Free energy of the Ising antiferromagnet on the bilayer square lattice with two types of bond

The infinite bilayer square lattice has sites A and B in each cell (x,y). With a bare letter meaning cell 0, the bonds of type 1 are the translates of A–A(1,0), A–B and B–B(1,0); those of type 2 are the translates of A–A(0,1) and B–B(0,1). Each site has a spin + or −, and δᵢⱼ is 1 for equal spins and 0 otherwise. The Boltzmann weight has a factor (1/2)^δᵢⱼ for each bond of type 1 and (10/11)^δᵢⱼ for each bond of type 2. Up to a shift of the energy's zero, that is H = −ΣJσᵢσⱼ with βJ₁ = −0.347 and βJ₂ = −0.048. Z sums these weights on a box of N sites with free boundaries. Bound p = lim (ln Z)/N, which is −βf per site.

Bounds are rounded outwards (lower ones down, upper ones up). Gaps and percentages come from the printed numbers.

Label sublattices by x + y mod 2, and give the states +, − independent probabilities (1/5, 4/5) on A₀ and B₁; (4/5, 1/5) on A₁ and B₀. By Gibbs–Bogoliubov, p is at least any state's entropy plus its mean log weight, here 0.5004 + (12/25) ln(1/2) + (8/25) ln(10/11), so p ≥ 0.1371.

Order the sites by y, then x, then letter, and write the weight as a product of one factor W per site, which depends on that site and on a few earlier ones, its shield. Summing over the last site turns its W into a number R(shield), and so on backwards, so each site multiplies Z by between min R and max R. Moving a positive factor from some sites in one W to their translates in another leaves p unchanged, and can make R more even. Each site is numbered 0, and its shield 1, 2, … is the first k of its list, but always includes those before the semicolon, with which it interacts.
A: A(−1,0), A(0,−1); B(−1,0), A(1,−1), B(0,−1), B(1,−1), A(2,−1), B(2,−1), A(3,−1), B(3,−1), A(4,−1), B(4,−1)
B: A, B(−1,0), B(0,−1); B(1,−1), B(2,−1), A(1,−1), A(2,−1), B(3,−1), A(3,−1), A(−1,0), B(4,−1), B(−2,0)
Shield states are listed up to reversing all spins.

With nothing moved, only the sites that interact with site 0 matter.
A: W = (1/2)^δ₀₁ · (10/11)^δ₀₂, so R(++) = 5/11 + 1 = 16/11, R(+−) = 1/2 + 10/11 = 31/22.
B: W = (1/2)^(δ₀₁ + δ₀₂) · (10/11)^δ₀₃, so R(+++) = 5/22 + 1 = 27/22, R(++−) = 1/4 + 10/11 = 51/44, R(+−+) = R(+−−) = 5/11 + 1/2 = 21/22.
Hence 31/22 × 21/22 ≤ e^(2p) ≤ 16/11 × 27/22, and 0.148 ≤ p ≤ 0.290.

At k = 3, move factors from 1,3 of A to 1,0 of B and 1,2 of B to 0,3 of A.
A: W = (1/2)^δ₀₁ · (10/11)^δ₀₂ · (12/11)^δ₁₃ · (5/4)^δ₀₃, so R(+++) = 75/121 + 12/11 = 207/121, R(++−) = 5/11 + 5/4 = 75/44, R(+−+) = 15/22 + 120/121 = 405/242, R(+−−) = 1/2 + 25/22 = 18/11.
B: W = (1/2)^(δ₀₁ + δ₀₂) · (10/11)^δ₀₃ · (11/12)^δ₀₁ · (4/5)^δ₁₂, so R(+++) = 1/6 + 4/5 = 29/30, R(++−) = 11/60 + 8/11 = 601/660, R(+−+) = 5/12 + 1/2 = 11/12, R(+−−) = 11/24 + 5/11 = 241/264.
Hence 18/11 × 601/660 ≤ e^(2p) ≤ 207/121 × 29/30, and 0.199 ≤ p ≤ 0.252.

At k = 4, move factors from 1,2 of A to 0,4 of A; 1,3 of A to 1,0 of B; 1,2 of B to 0,3 of A and 2,3 of B to 0,4 of B.
A: W = (1/2)^δ₀₁ · (10/11)^δ₀₂ · (29/28)^(δ₀₄ − δ₁₂) · (25/23)^δ₁₃ · (23/18)^δ₀₃, so R(++++) = 1.681, R(+++−) = 1.697, R(++−+) = 1.688, R(++−−) = 1.717, R(+−++) = 1.707, R(+−+−) = 0.6944 + 1.0234 ≈ 1.718, R(+−−+) = 0.51786 + 1.16162 ≈ 1.679, R(+−−−) = 1.703.
B: W = (1/2)^(δ₀₁ + δ₀₂) · (10/11)^δ₀₃ · (23/25)^δ₀₁ · (18/23)^δ₁₂ · (26/25)^(δ₀₄ − δ₂₃), so R(++++) = 0.9161, R(+++−) = 0.15734 + 0.78261 ≈ 0.9400, R(++−+) = 0.8987, R(++−−) = 0.9199, R(+−++) = 0.9349, R(+−+−) = 0.9382, R(+−−+) = 0.8971, R(+−−−) = 0.44231 + 0.45455 ≈ 0.8969.
Hence, rounding outwards, 1.679 × 0.8968 ≤ e^(2p) ≤ 1.718 × 0.9400, and 0.204 ≤ p ≤ 0.240.

At k = 5, move factors from 1,2 of A to 0,4 of A; 1,3 of A to 1,0 of B; 1,2 of B to 0,3 of A; 1,3 of B to 0,5 of A and 2,3 of B to 0,4 of B.
A: W = (1/2)^δ₀₁ · (10/11)^δ₀₂ · (26/25)^(δ₀₄ − δ₁₂) · (25/23)^δ₁₃ · (32/25)^δ₀₃ · (27/26)^δ₀₅, so R(+++++) = 0.657 + 1.045 = 1.702, R(++++−) = 1.718, R(+++−+) = 1.718, R(+++−−) = 1.737, R(++−++) = 1.703, R(++−+−) = 1.733, R(++−−+) = 1.734, R(++−−−) = 0.437 + 1.329 = 1.766, R(+−+++) = 1.739, R(+−++−) = 1.750, R(+−+−+) = 1.750, R(+−+−−) = 1.763, R(+−−++) = 1.704, R(+−−+−) = 1.728, R(+−−−+) = 1.729, R(+−−−−) = 1.757.
B: W = (1/2)^(δ₀₁ + δ₀₂) · (10/11)^δ₀₃ · (23/25)^δ₀₁ · (25/32)^δ₁₂ · (26/27)^δ₁₃ · (46/45)^(δ₀₄ − δ₂₃), so R(+++++) = R(++++−) = 0.8933, R(+++−+) = R(+++−−) = 0.1539 + 0.7523 = 0.9062, R(++−++) = R(++−+−) = 0.8939, R(++−−+) = R(++−−−) = 0.9057, R(+−+++) = R(+−++−) = 0.4116 + 0.4815 = 0.8931, R(+−+−+) = R(+−+−−) = 0.8949, R(+−−++) = R(+−−+−) = 0.9047, R(+−−−+) = R(+−−−−) = 0.9045.
Hence, rounding outwards, 1.701 × 0.8931 ≤ e^(2p) ≤ 1.767 × 0.9062, and 0.209 ≤ p ≤ 0.236.

Next, arbitrary moved factors are optimized for each side separately, the lower one by a local search. The upper bound is then the Markov entropy decomposition, which replaces the entropy per site by that of a site given its shield. Gaps are relative to Δ = p − 0.1256, the gain over uniformly random states, which is 0.0971 at the midpoint of the best bounds.
k | shield states | p ≥ | p ≤ | gap/Δ | time
2 | 6 | 0.148 | 0.290 | 146% | 0.08 s
3 | 8 | 0.203 | 0.241 | 39% | 0.09 s
4 | 16 | 0.207 | 0.238 | 32% | 0.1 s
5 | 32 | 0.213 | 0.232 | 20% | 0.1 s
6 | 64 | 0.216 | 0.229 | 13% | 0.2 s
8 | 256 | 0.2198 | 0.2254 | 5.8% | 0.3 s
10 | 1,024 | 0.2213 | 0.2240 | 2.8% | 1 s
12 | 4,096 | 0.2218 | 0.2235 | 1.8% | 25 s

Adding B(−1,0) for A at k = 3 divides the gap by 3.7, while adding A(1,−1) for A and B(1,−1) for B at k = 4 removes 18% of it. The Bethe approximation, 0.2151, lies 6.9% of Δ below the best lower bound. At k = 8, the upper bound is 0.290 with nothing moved, no better with one-site factors, 0.2255 with pairs, no better with triples and 0.2254 with four-site factors, as with all factors.

The local distribution that attains the k = 12 upper bound has, uncertified, ⟨δᵢⱼ⟩ = 0.302 on type 1 and ⟨δᵢⱼ⟩ = 0.449 on type 2, against 0.320 and 0.320 in the product state. With the weight (10/11)^(δᵢⱼ) changed to w^(δᵢⱼ), the bounds on p are these.
w | product state ≥ | k = 8 ≥ | k = 8 ≤
3/4 | 0.086 | 0.132 | 0.152
5/6 | 0.111 | 0.178 | 0.190
7/8 | 0.124 | 0.2014 | 0.2092
10/11 | 0.137 | 0.2198 | 0.2254
11/10 | 0.232 | 0.3152 | 0.3207
6/5 | 0.293 | 0.360 | 0.372